Ising model on the breathing pyrochlore lattice, with J₁, J₂, J₄, J₄′, J₅ and h

The infinite breathing pyrochlore lattice has sites (0,0,0), (2,2,0), (2,0,2), (0,2,2), repeated with periods (5,5,0), (5,0,5) and (0,5,5), with metric R² = x² + y² + z². Each site has a spin σ = ±1, and H = Σ J σᵢσⱼ − Σ h σᵢ, counting each pair once, with couplings labelled by symmetry class.

class | R² | example | pairs per site
1 | 8 | (0,0,0) to (2,2,0) | 3/2
2 | 18 | (−3,−3,0) to (0,0,0) | 3/2
4 | 50 | (0,0,0) to (−5,5,0) | 3
4′ | 50 | (0,0,0) to (5,5,0) | 3
5 | 58 | (7,−3,0) to (0,0,0) | 3

Bound the ground-state energy per site, E₀, for (J₁, J₂, J₄, J₄′, J₅, h) = (−5, −1, 1, 1, 1, 8), (3, 1, 1, 1, 3, 33), (20, −4, 3, 3, 1, 100), (20, −11, 4, 6, 1, 98), (5, 5, −4, 4, 3, 4) and (6, −6, 4, 5, 4, 53).

With spatial averages M = ⟨σ⟩ and C = ⟨σᵢσⱼ⟩, the energy per site is E = (3/2)J₁C₁ + (3/2)J₂C₂ + 3J₄C₄ + 3J₄′C₄′ + 3J₅C₅ − hM. An inequality that holds in every state of a small cluster can be averaged over all the cluster's symmetry images. That makes it a linear constraint on these moments in any configuration, periodic or not. Below, a, b, c, … are the values on a cluster's sites, in order, and brackets give the classes of their pairs. Each step adds a constraint that the last optimum violates, and minimizes E again. The steps were picked from a wider search, with the final certificate known.

For (−5, −1, 1, 1, 1, 8), E = −8M − (15/2)C₁ − (3/2)C₂ + 3C₄ + 3C₄′ + 3C₅. Term by term, E ≥ −26 at the moments (M, C₁, C₂, C₄, C₄′, C₅) = (1, 1, 1, −1, −1, −1).
On the pair a (0,0,0), b (5,5,0) [in class 4′], L₁ = ⟨(1−a)(1−b)⟩ = 1 − 2M + C₄′ ≥ 0. It was −2 at the last optimum; now linear programming gives E ≥ −20 at (1, 1, 1, −1, 1, −1).
On (7,−3,0), (0,0,0) [in class 5], L₂ = ⟨(1−a)(1−b)⟩ = 1 − 2M + C₅ ≥ 0. It was −2; now E ≥ −18 at (0, 1, 1, −1, −1, −1).
On the straight row a (−3,−3,0), b (0,0,0), c (2,2,0) [bc in class 1; ab in 2; ac in 4′], ⟨(a−b+c)²⟩ = 3 − 2C₁ − 2C₂ + 2C₄′ ≥ 1, as the sum is odd, so L₃ = 1 − C₁ − C₂ + C₄′ ≥ 0. It was −2; now E ≥ −15 at (0, 1, −1, −1, −1, −1).
On (0,0,0), (−5,5,0), (−5,0,5) [all pairs in class 4], (a+b+c)² ≥ 1 gives L₄ = 1 + 3C₄ ≥ 0. It was −2; now E ≥ −13 at (0, 1, −1, −1/3, −1, −1).
On (−3,0,−3), (−3,−3,0), (0,0,0) [all pairs in class 2], (a+b+c)² ≥ 1 gives L₅ = 1 + 3C₂ ≥ 0. It was −2; now E ≥ −38/3 at (1/3, 1, −1/3, −1/3, −1/3, −1/3).
On the tetrahedron a (0,−3,−3), b (7,0,−3), c (7,−3,0), d (0,0,0) [ad, bc in 2; ab, ac, bd, cd in 5], ⟨(a+b+c+d−1)²⟩ = 5 − 8M + 4C₂ + 8C₅ ≥ 1, so L₆ = 1 − 2M + C₂ + 2C₅ ≥ 0. It was −2/3; now E ≥ −25/2 at (1/2, 1, 0, −1/3, 0, 0).
On (0,0,0), (−5,5,0) [in class 4], L₇ = ⟨(1−a)(1−b)⟩ = 1 − 2M + C₄ ≥ 0. It was −1/3; now E ≥ −35/3 at (1/3, 1, 1/3, −1/3, 1/3, −1/3).
On a (−5,−3,2), b (−3,−3,0), c (0,0,0), d (0,2,2) [ab, cd in 1; bc in 2; da in 4], one of a = b, b = c, c = d, d ≠ a must fail. Their failure rates obey 2(1 − C₁)/2 + (1 − C₂)/2 + (1 + C₄)/2 ≥ 1, or L₈ = 2 − 2C₁ − C₂ + C₄ ≥ 0. It was −2/3, but (1/3, 1, −1/3, −1/3, −1/3, 0) still reaches −35/3.
On (7,−3,0), (0,0,0), (2,2,0) [bc in 1; ac in 4; ab in 5], (a−b+c)² ≥ 1 gives L₉ = 1 − C₁ + C₄ − C₅ ≥ 0. It was −1/3; now E ≥ −23/2 at (1/2, 1, 0, 0, 0, 0).
The certificate is E + 23/2 = 3L₃ + (7/4)L₆ + (9/4)L₇ + (1/4)L₈ + (1/2)L₉ + (7/2)(1 − C₁), in which no term is negative. From above, a search of periodic cells suggests σ = −1 only at (0,0,0), (2,2,0), (2,0,2), (0,2,2), with periods (10,0,0), (0,10,0), (0,0,10) (16-site cell). Per cell 0 of 24, 12 of 24, 24 of 48, 24 of 48 and 24 of 48 pairs are antiparallel, which matches the optimum, so E₀ = −23/2.
Relative to the ordering energy (a uniformly random configuration’s energy minus this one’s), 23/2, the gap went 126%, 74%, 57%, 30%, 13%, 10%, 8.7%, 1.4%, 1.4%, 0, and dropping one constraint reopens it to 4.3% (L₃), 10% (L₆), 1.4% (L₈) or 1.4% (L₉). Dropping just L₇ costs nothing. For general couplings the multipliers are 3J₄′ on L₃, (3J₂ + 6J₄ + 6J₄′ + 6J₅ − h)/4 on L₆, (3h − 3J₂ − 6J₄ − 6J₄′ − 6J₅)/4 on L₇, (6J₄ + 6J₅ − 3J₂ − 6J₄′ − h)/4 on L₈, (3J₂ + 6J₄ + 6J₄′ − h)/2 on L₉ and (2h − 3J₁ − 12J₄ − 6J₄′ − 6J₅)/2 on (1 − C₁). Varying h alone, the proof holds for 5 ≤ h ≤ 9. Below 5 the structure is beaten by σ = −1 only where y ≡ 0 mod 2 (8-site cell), with moments (0, 1, −1/3, −1/3, −1/3, −1/3).

For (3, 1, 1, 1, 3, 33), E = −33M + (9/2)C₁ + (3/2)C₂ + 3C₄ + 3C₄′ + 9C₅. With L₁ to L₉, E ≥ −23 at (1, −1, −1/3, 1, 1, 1).
On (0,0,0), (2,2,0) [in class 1], L₁₀ = ⟨(1−a)(1−b)⟩ = 1 − 2M + C₁ ≥ 0. It was −2; now E ≥ −17 at (1/3, −1/3, 1/3, −1/3, −1/3, −1/3).
On the rectangle a (5,−5,0), b (7,−3,0), c (0,0,0), d (2,2,0) [ab, cd in 1; ac, bd in 4; ad, bc in 5], ⟨(a+b+c+d−1)²⟩ = 5 − 8M + 4C₁ + 4C₄ + 4C₅ ≥ 1, so L₁₁ = 1 − 2M + C₁ + C₄ + C₅ ≥ 0. It was −2/3; now E ≥ −33/2 at (1/2, 0, 0, 0, 0, 0).
The certificate is E + 33/2 = 3L₁ + (21/4)L₂ + (3/2)L₆ + (9/4)L₇ + (15/4)L₁₀ + (3/4)L₁₁. Take σ = −1 only at (5,2,−3), (0,0,0), (−3,5,2), (2,−3,5), with periods (10,0,0), (0,10,0), (0,0,10) (16-site cell). Per cell 12 of 24, 12 of 24, 24 of 48, 24 of 48 and 24 of 48 pairs are antiparallel, which matches the optimum, so E₀ = −33/2.
Relative to the ordering energy, 33/2, the gap went 39%, 3.0%, 0, and dropping one constraint reopens it to 21% (L₁), 27% (L₂), 3.0% (L₆), 9.1% (L₇), 39% (L₁₀) or 3.0% (L₁₁). The simpler choice of σ = −1 only where 2x + z ≡ 0, 7, 14 mod 15 (12-site cell) has moments (1/2, 0, 0, 2/9, 1/9, 2/9), so the certificate's nonzero terms are L₁ = 1/9, L₂ = 2/9, L₆ = 4/9, L₇ = 2/9 and L₁₁ = 4/9, and it lies 3·(1/9) + (21/4)·(2/9) + (3/2)·(4/9) + (9/4)·(2/9) + (3/4)·(4/9) = 3 above the lower bound.

For (20, −4, 3, 3, 1, 100), E = −100M + 30C₁ − 6C₂ + 9C₄ + 9C₄′ + 3C₅. With L₁ to L₁₁, E ≥ −56 at (1/2, 0, 1, 0, 0, 0).
On a (5,0,−5), b (0,−3,−3), c (5,−5,0), d (7,−3,0), e (0,0,0), f (2,0,2) [cd, ef in 1; be in 2; ab, ad, bc, bf, cf, df in a further class 3, with R² = 38; ac, ae, ce in 4; af, bd, de in 5], ⟨(a−b+c+d+2e+f−2)²⟩ = 13 − 20M + 6C₁ − 4C₂ + 10C₄ + 4C₅ ≥ 1, so L₁₂ = 6 − 10M + 3C₁ − 2C₂ + 5C₄ + 2C₅ ≥ 0. It was −1; now E ≥ −279/5 at (3/5, 1/5, 1, 1/5, 1/5, 1/5).
On a (5,0,−5), b (0,−3,−3), c (5,−5,0), d (7,−3,0), e (0,0,0), f (2,2,0), g (2,0,2) [cd, ef, eg, fg in 1; be in 2; ab, ad, af, bc, bf, bg, cg, dg in 3; ac, ae, ce, df in 4; ag, bd, cf, de in 5], ⟨(a−b+c+d+2e+f+g−3)²⟩ = 19 − 36M + 12C₁ − 4C₂ + 12C₄ + 6C₅ ≥ 1, so L₁₃ = 9 − 18M + 6C₁ − 2C₂ + 6C₄ + 3C₅ ≥ 0. It was −4/5; now E ≥ −167/3 at (2/3, 1/3, 1, 1/3, 1/3, 1/3).
The certificate is E + 167/3 = 9L₁ + (5/2)L₂ + 8L₇ + 29L₁₀ + (1/6)L₁₃ + (17/3)(1 − C₂). Take σ = −1 only at (0,−3,−3), (−3,0,−3), (−3,−3,0), (0,0,0), with periods (10,5,−5), (10,−5,5), (5,10,5) (24-site cell). Per cell 12 of 36, 0 of 36, 24 of 72, 24 of 72 and 24 of 72 pairs are antiparallel, which matches the optimum, so E₀ = −167/3.
Relative to the ordering energy, 167/3, the gap went 0.60%, 0.24%, 0, and dropping one constraint reopens it to 7.2% (L₁), 4.2% (L₂), 4.8% (L₇), 49% (L₁₀) or 0.24% (L₁₃). As C₁ = 1/3 − (1/2)L₂ − L₇ + (1/6)L₁₃ − (1/3)(1 − C₂), any configuration within ε of E₀ has 1/3 − (1/5)ε ≤ C₁ ≤ 1/3 + ε.

For (20, −11, 4, 6, 1, 98), E = −98M + 30C₁ − (33/2)C₂ + 12C₄ + 18C₄′ + 3C₅. With L₁ to L₁₃, E ≥ −135/2 at (0, −1, 1, −1/3, −1, 1/3).
On (0,0,0), (2,2,0), (2,0,2) [all pairs in class 1], (a+b+c)² ≥ 1 gives L₁₄ = 1 + 3C₁ ≥ 0. It was −2; now E ≥ −397/6 at (1/3, −1/3, 1, −1/3, −1/3, 1).
On the regular tetrahedron a (0,0,0), b (2,2,0), c (2,0,2), d (0,2,2) [all pairs in class 1], ⟨(a+b+c+d−1)²⟩ = 5 − 8M + 12C₁ ≥ 1, so L₁₅ = 1 − 2M + 3C₁ ≥ 0. It was −2/3; now E ≥ −127/2 at (1/2, 0, 1, 0, 0, 2/3).
The certificate is E + 127/2 = 18L₁ + 6L₇ + 12L₁₀ + L₁₃ + 4L₁₅ + (29/2)(1 − C₂). Take σ = −1 only where 2x + z ≡ 0, 11, 14, 17 mod 20 (16-site cell). Per cell 12 of 24, 0 of 24, 24 of 48, 24 of 48 and 8 of 48 pairs are antiparallel, which matches the optimum, so E₀ = −127/2.
Relative to the ordering energy, 127/2, the gap went 6.3%, 4.2%, 0, and dropping one constraint reopens it to 5.5% (L₁), 1.0% (L₇), 13% (L₁₀), 0.79% (L₁₃) or 4.2% (L₁₅). For general couplings the multipliers are 3J₄′ on L₁, 3J₄ − 6J₅ on L₇, (3h − 3J₁ − 18J₄ − 18J₄′ − 6J₅)/4 on L₁₀, J₅ on L₁₃, (3J₁ + 6J₄ + 6J₄′ − 6J₅ − h)/4 on L₁₅ and (−3J₂ − 4J₅)/2 on (1 − C₂). Varying h alone, the proof holds for 82 ≤ h ≤ 114. Above 114 the structure is beaten by σ = −1 only at (0,−3,−3), (−3,0,−3), (−3,−3,0), (0,0,0), with periods (10,5,−5), (10,−5,5), (5,10,5) (24-site cell), with moments (2/3, 1/3, 1, 1/3, 1/3, 1/3).

For (5, 5, −4, 4, 3, 4), E = −4M + (15/2)C₁ + (15/2)C₂ − 12C₄ + 12C₄′ + 9C₅. With L₁ to L₁₅, E ≥ −106/3 at (−2/3, −1/3, −1/3, 1, −1, −1).
On the sites of L₃, (a+b+c)² ≥ 1 gives L₁₆ = 1 + C₁ + C₂ + C₄′ ≥ 0. It was −2/3; now E ≥ −95/3 at (−1/3, −1/3, 1/3, 1, −1, −1).
On the sites of L₉, (a+b−c)² ≥ 1 gives L₁₇ = 1 − C₁ − C₄ + C₅ ≥ 0. It was −2/3; now E ≥ −27 at (0, −1/3, 1/3, 1, −1, −1/3).
On the parallelogram a (0,0,0), b (−5,5,0), c (2,5,−3), d (7,0,−3) [ab in 4; cd in 4′; bc, da in 5], one of a = b, b ≠ c, c ≠ d, d ≠ a must fail. Their failure rates obey (1 − C₄)/2 + 2(1 + C₅)/2 + (1 + C₄′)/2 ≥ 1, or L₁₈ = 2 − C₄ + C₄′ + 2C₅ ≥ 0. It was −2/3; now E ≥ −124/5 at (1/5, −1/5, −1/5, 1, −3/5, −1/5).
On a (2,−5,−3), b (−3,0,−3), c (−3,−3,0), d (0,0,0), e (2,0,2) [de in 1; bc, bd, cd in 2; ac, ad, ce in 3; ae in 4; ab, be in 4′], ⟨(b+c+d+2e−a−1)²⟩ = 9 − 8M + 4C₁ + 6C₂ − 4C₄ + 2C₄′ ≥ 1, so L₁₉ = 4 − 4M + 2C₁ + 3C₂ − 2C₄ + C₄′ ≥ 0. It was −2/5; now E ≥ −320/13 at (2/13, −3/13, −1/13, 1, −9/13, −2/13).
On the sites of L₉, (b+c−a)² ≥ 1 gives L₂₀ = 1 + C₁ − C₄ − C₅ ≥ 0. It was −1/13; now E ≥ −172/7 at (1/7, −1/7, −1/7, 1, −5/7, −1/7).
On (−3,0,−3), (0,0,0), (−5,5,0) [ab in 2; ac in 3; bc in 4], (a+b−c)² ≥ 1 gives 1 + C₂ − C₄ − C₃ ≥ 0. On a (5,2,−3), b (0,0,0), c (5,5,0), d (0,2,2) [bd in 1; ac in 2; ab, cd in 3; ad, bc in 4′], ⟨(a+b+c+d−1)²⟩ = 5 − 8M + 2C₁ + 2C₂ + 4C₄′ + 4C₃ ≥ 1, so 2 − 4M + C₁ + C₂ + 2C₄′ + 2C₃ ≥ 0. Adding these two with weights 2 and 1 cancels C₃ and leaves L₂₁ = 4 − 4M + C₁ + 3C₂ − 2C₄ + 2C₄′ ≥ 0. It was −4/7; now E ≥ −24 at (0, −1/3, −1/3, 1, −1/3, −1/3).
The certificate is E + 24 = (9/2)L₁₆ + (11/2)L₁₈ + 2L₂₀ + L₂₁ + (5/2)(1 − C₄). Take σ = −1 only at (−3,−3,0), (0,0,0), (−8,2,0), (−5,5,0), (2,0,2), (0,2,2), (7,5,2), (5,7,2), (0,−5,5), (2,−3,5), (−5,0,5), (−3,2,5), (0,−3,7), (−3,0,7), (5,2,7), (2,5,7), with periods (10,10,0), (10,0,10), (0,10,10) (32-site cell). Per cell 24 of 48, 24 of 48, 0 of 96, 96 of 96 and 48 of 96 pairs are antiparallel, and the moments are (0, 0, 0, 1, −1, 0), so E₀ = −24.
Relative to the ordering energy, 24, the gap went 47%, 32%, 13%, 3.3%, 2.6%, 2.4%, 0, and dropping one constraint reopens it to 10% (L₁₆), 13% (L₁₈), 1.5% (L₂₀) or 2.4% (L₂₁). The simpler choice of σ = −1 only at (0,2,−8), (0,−3,−3), (2,5,−3), (−3,−3,0), (0,0,0), (−8,2,0), (2,0,2), (−3,5,2), with periods (5,0,5), (5,10,−5), (−5,10,5) (16-site cell) has moments (0, −1/3, 1/3, 1/2, −1/3, −1/2), so the certificate's nonzero terms are L₁₆ = 2/3, L₁₈ = 1/6, L₂₀ = 2/3, L₂₁ = 3 and 1 − C₄ = 1/2, and it lies (9/2)·(2/3) + (11/2)·(1/6) + 2·(2/3) + 3 + (5/2)·(1/2) = 19/2 above the lower bound.

For (6, −6, 4, 5, 4, 53), E = −53M + 9C₁ − 9C₂ + 12C₄ + 15C₄′ + 12C₅. With L₁ to L₂₁, E ≥ −371/11 at (4/11, −1/11, 9/11, 1/11, −3/11, −3/11).
On a (5,−5,0), b (7,−3,0), c (0,0,0), d (2,2,0), e (2,−3,5), f (5,0,5), add these lines, whose means follow the arrows:
  −(e + f) − 2(a + b + c + d) → −10M
  ab + cd → 2C₁
  −ef → −C₂
  ac + bd → 2C₄
  af + be + cf + de → 4C₄′
  ad + bc → 2C₅
Over 2⁶ states the least sum is −5, so L₂₂ = 5 − 10M + 2C₁ − C₂ + 2C₄ + 4C₄′ + 2C₅ ≥ 0. It was −12/11; now E ≥ −92/3 at (1/3, 0, 1, 0, 0, −1/3).
The certificate is E + 92/3 = (11/4)L₂ + 3L₃ + (1/2)L₁₁ + (11/12)L₁₃ + 3L₂₂ + (7/6)(1 − C₂). Take σ = −1 only at (0,−3,−3), (−3,0,−3), (−3,−3,0), (0,0,0), (0,2,2), (−3,5,2), (−3,2,5), (0,5,5), with periods (10,5,−5), (10,−5,5), (5,10,5) (24-site cell). Per cell 18 of 36, 0 of 36, 36 of 72, 36 of 72 and 48 of 72 pairs are antiparallel, which matches the optimum, so E₀ = −92/3.
Relative to the ordering energy, 92/3, the gap went 10%, 0, and dropping one constraint reopens it to 4.0% (L₂), 2.0% (L₃), 1.7% (L₁₃) or 10% (L₂₂). Dropping just L₁₁ costs nothing. As C₅ = −1/3 + (1/2)L₂ + L₁₁ − (1/6)L₁₃ + (1/3)(1 − C₂), any configuration within ε of E₀ has −1/3 − (2/11)ε ≤ C₅ ≤ −1/3 + 2ε.

The searches whose results were kept took 1 s.